Certified correlations of the spin-3/2 Heisenberg chain with biquadratic exchange

Each site n ∈ ℤ has a spin Sₙ of length 3/2 (ħ = 1), and

H = Σₙ [Sₙ·Sₙ₊₁ + 0.2 (Sₙ·Sₙ₊₁)²].

Bound the mean of O = Sₙ·Sₙ₊₁, averaged over n, in every ground state, and then other correlations.

Bounds are rounded outwards (lower ones down, upper ones up). Widths come from the printed bounds.

The spectrum of O runs from −3.75 to 2.25. A matrix-product state of bond dimension χ = 48 has energy at most U = −1.0639 per site. A ground state of H is a trial state for H + tΣₙO, so if that operator's energy is at least L(t), then t⟨O⟩ ≥ L(t) − U.

For t = 2, that operator is the sum of the translates of

K = 1.5 S₁·S₂ + 1.5 S₂·S₃ + 0.1 (S₁·S₂)² + 0.1 (S₂·S₃)².

The lowest sectors of K begin at −5.5875 for total spin ½, −7.0533 for 3/2 and −4.345 for 5/2. So ⟨O⟩ ≥ (−7.054 + 1.0639)/2 ≥ −2.996.

For t = −0.25, take

K = 0.75 S₁·S₂ + 0.2 (S₁·S₂)².

The sectors of K begin at 0 for total spin 0, −0.55 for 1, −0.45 for 2 and 2.7 for 3. So ⟨O⟩ ≤ (−0.55 + 1.0639)/(−0.25) ≤ −2.055.

Averaged over translations, any state's density matrix on S₁…S₅ has equal marginals on its first and last four spins. Minimizing the energy over all such matrices, at round values of t picked with hindsight from the optimization below, gives:

t | L(t) | ⟨O⟩
−0.2 | −0.5874 | ≤ −2.382
−0.1 | −0.7939 | ≤ −2.700
−0.05 | −0.9308 | ≤ −2.662
0.2 | −1.6438 | ≥ −2.900
0.5 | −2.507 | ≥ −2.887
1 | −3.951 | ≥ −2.888

With t optimized for each side, and shown rounded, the interval closes as follows. Each row rests on separate certificates, which are not printed. Widths are fractions of the operator's spectral range.

cluster | L(0) | best t (lower, upper) | ⟨O⟩ | width | time
S₁S₂ | −1.238 | 0.30, −0.30 | −3.329 to −2.171 | 19% | 0.03 s
S₁S₂S₃ | −1.088 | 1.5, −0.30 | −2.995 to −2.171 | 14% | 0.05 s
S₁…S₄ | −1.080 | 1.5, −0.082 | −2.995 to −2.676 | 5.3% | 0.1 s
S₁…S₅ | −1.0720 | 0.62, −0.0858 | −2.886 to −2.706 | 3.0% | 0.3 s

Without any U, S₁…S₅ allows −2.899 to 2.25; with U = −0.787 (χ = 1), −2.899 to −1.394; with U = −1.039 (χ = 2), −2.899 to −2.460; with U = −1.0572 (χ = 4), −2.893 to −2.633; with U = −1.0617 (χ = 8), −2.889 to −2.681.

The same method bounds other means. The last two columns, from the density matrix that gives L(0) and from the trial state, are uncertified.

operator | spectral range | proved on S₁…S₅ | width | at L(0) | trial state
Sₙ·Sₙ₊₁ | 6 | −2.886 to −2.706 | 3.0% | −2.839 | −2.777
(Sₙ·Sₙ₊₁)² | 13.5 | 8.212 to 9.108 | 6.6% | 8.835 | 8.565
Sₙ·Sₙ₊₂ | 6 | 1.285 to 2.037 | 13% | 1.724 | 1.591
Sₙ·Sₙ₊₃ | 6 | −2.119 to −0.773 | 22% | −1.522 | −1.165

These averages over n have consequences. The spins Sₙ and Sₙ₊₁ are entangled for at least some n, as −2.706 < −2.25, the limit for separable states.